Weighted Anderson clusters for the spin-(1, 3/2) Heisenberg chain with three-site exchange

Each cell n ∈ ℤ has spins aₙ and bₙ of lengths 1 and 3/2 (ħ = 1), and

H = Σₙ [aₙ·bₙ + bₙ·aₙ₊₁ + 0.05 ({aₙ·bₙ, bₙ·aₙ₊₁} + {bₙ·aₙ₊₁, aₙ₊₁·bₙ₊₁})],

where braces are an anticommutator. Bound the ground-state energy per cell, e, by sharing each coupling among its copies in a finite cluster, equally and then optimally.

Gaps come from the printed, rounded bounds.

If the translates of K add up to H, then e is at least K's lowest level. All bounds are verified and rounded outwards. On the consecutive sites a₁, b₁, a₂, b₂ (written a₁…b₂), equal shares give

K = (1/2) (a₁·b₁ + a₂·b₂) + b₁·a₂ + (1/20) ({a₁·b₁, b₁·a₂} + {b₁·a₂, a₂·b₂}).

The lowest sectors of K begin at −2.794 for total spin 0 (3 multiplets), −3.383 for 1 (7), −3.093 for 2 (8) and −2.547 for 3 (6). So e ≥ −3.383.

The lowest multiplet has ⟨a₁·b₁⟩ = −2.23 and ⟨a₂·b₂⟩ = −1.76. To first order, moving part of a positive coupling to a copy with a higher mean raises the level. Optimizing and rounding gives

K = 0.25 a₁·b₁ + 0.75 a₂·b₂ + b₁·a₂ + 0.05 {a₁·b₁, b₁·a₂} + 0.05 {b₁·a₂, a₂·b₂}.

The lowest sectors of K begin at −2.794 for total spin 0, −3.317 for 1, −3.237 for 2 and −3.137 for 3. So e ≥ −3.317. This cluster's −3.316 in the table below uses the shares before rounding.

Matrix-product states of bond dimension χ give e ≤ −3.123 (χ = 2), −3.203 (χ = 4) and −3.217 (χ = 8 to 48). For 8 of the 10 clusters tried, picked by their results, the table has the lower bound with equal shares, that level's total spin, and the bound with optimized shares. A gap is the distance to −3.217 as a fraction of |e| ≈ 3.217.

cluster | spins | states | equal shares | total spin | gap | optimized | gap | time
a₁…b₂ | 4 | 144 | −3.383 | 1 | 5.2% | −3.316 | 3.1% | 0.02 s
b₁…b₃ | 5 | 576 | −3.347 | 5/2 | 4.0% | −3.262 | 1.4% | 0.06 s
a₁…b₃ | 6 | 1728 | −3.348 | 3/2 | 4.1% | −3.261 | 1.4% | 0.1 s
b₁…a₄ | 6 | 1728 | −3.348 | 3/2 | 4.1% | −3.261 | 1.4% | 0.1 s
a₁…a₄ | 7 | 5184 | −3.454 | ½ | 7.4% | −3.261 | 1.4% | 1 s
b₁…b₄ | 7 | 6912 | −3.293 | 3 | 2.4% | −3.243 | 0.81% | 0.6 s
a₁…b₄ | 8 | 20736 | −3.323 | 2 | 3.3% | −3.242 | 0.78% | 2 s
b₁…a₅ | 8 | 20736 | −3.323 | 2 | 3.3% | −3.242 | 0.78% | 2 s

So −3.242 ≤ e ≤ −3.217. The lower bound comes from the row a₁…b₄, by a separate certificate that is not printed. Optimized, b₁…b₃ already beats the −3.293 of seven spins with equal shares. On b₁…a₄ optimizing gains 0.087. With the rest kept equal, reweighting aₙ·bₙ and bₙ·aₙ₊₁ alone recovers 98% of the unrounded gain; {aₙ·bₙ, bₙ·aₙ₊₁} and {bₙ·aₙ₊₁, aₙ₊₁·bₙ₊₁} alone, 52% (separate gains need not add up).

On b₁…a₅, the rounded shares below, listed from left to right, prove e ≥ −3.244. This cluster's −3.242 in the table above uses the shares before rounding. At the optimum, some state of the lowest level gives all copies of a term one mean. The means are uncertified.

term | copies' means at equal shares | new shares | common mean at the optimum | trial state
aₙ·bₙ | −1.99, −2.19, −2.05 | 0.33, 0.46, 0.21 | −1.948 | −1.925
bₙ·aₙ₊₁ | −1.96, −1.56, −1.69, −2.33 | 0.19, 0.45, 0.35, 0.01 | −1.937 | −1.925
{aₙ·bₙ, bₙ·aₙ₊₁} | 5.52, 6.83, 8.94 | 0.02, 0.03, 0 | 6.843 | 6.740
{bₙ·aₙ₊₁, aₙ₊₁·bₙ₊₁} | 6.27, 5.39, 5.51 | 0.02, 0.01, 0.02 | 6.023 | 5.908

Periodic rings have the uncertified energies per cell −3.2439 for 3 cells (below [−3.242, −3.217]) and −3.2268 for 4 (inside).

With coupling J on {aₙ·bₙ, bₙ·aₙ₊₁} and {bₙ·aₙ₊₁, aₙ₊₁·bₙ₊₁}, the cluster a₁…b₂ has these rounded best shares. The upper bounds use χ ≤ 16.

J | equal-share bound | shares of aₙ·bₙ | e ≥ | e ≤
0.025 | −3.753 | 0.1, 0.9 | −3.655 | −3.537
0.075 | −3.022 | 0.3, 0.7 | −2.989 | −2.907
0.1 | −2.732 | 0.5, 0.5 | −2.732 | −2.619
0.15 | −2.95 | 0.5, 0.5 | −2.95 | −2.772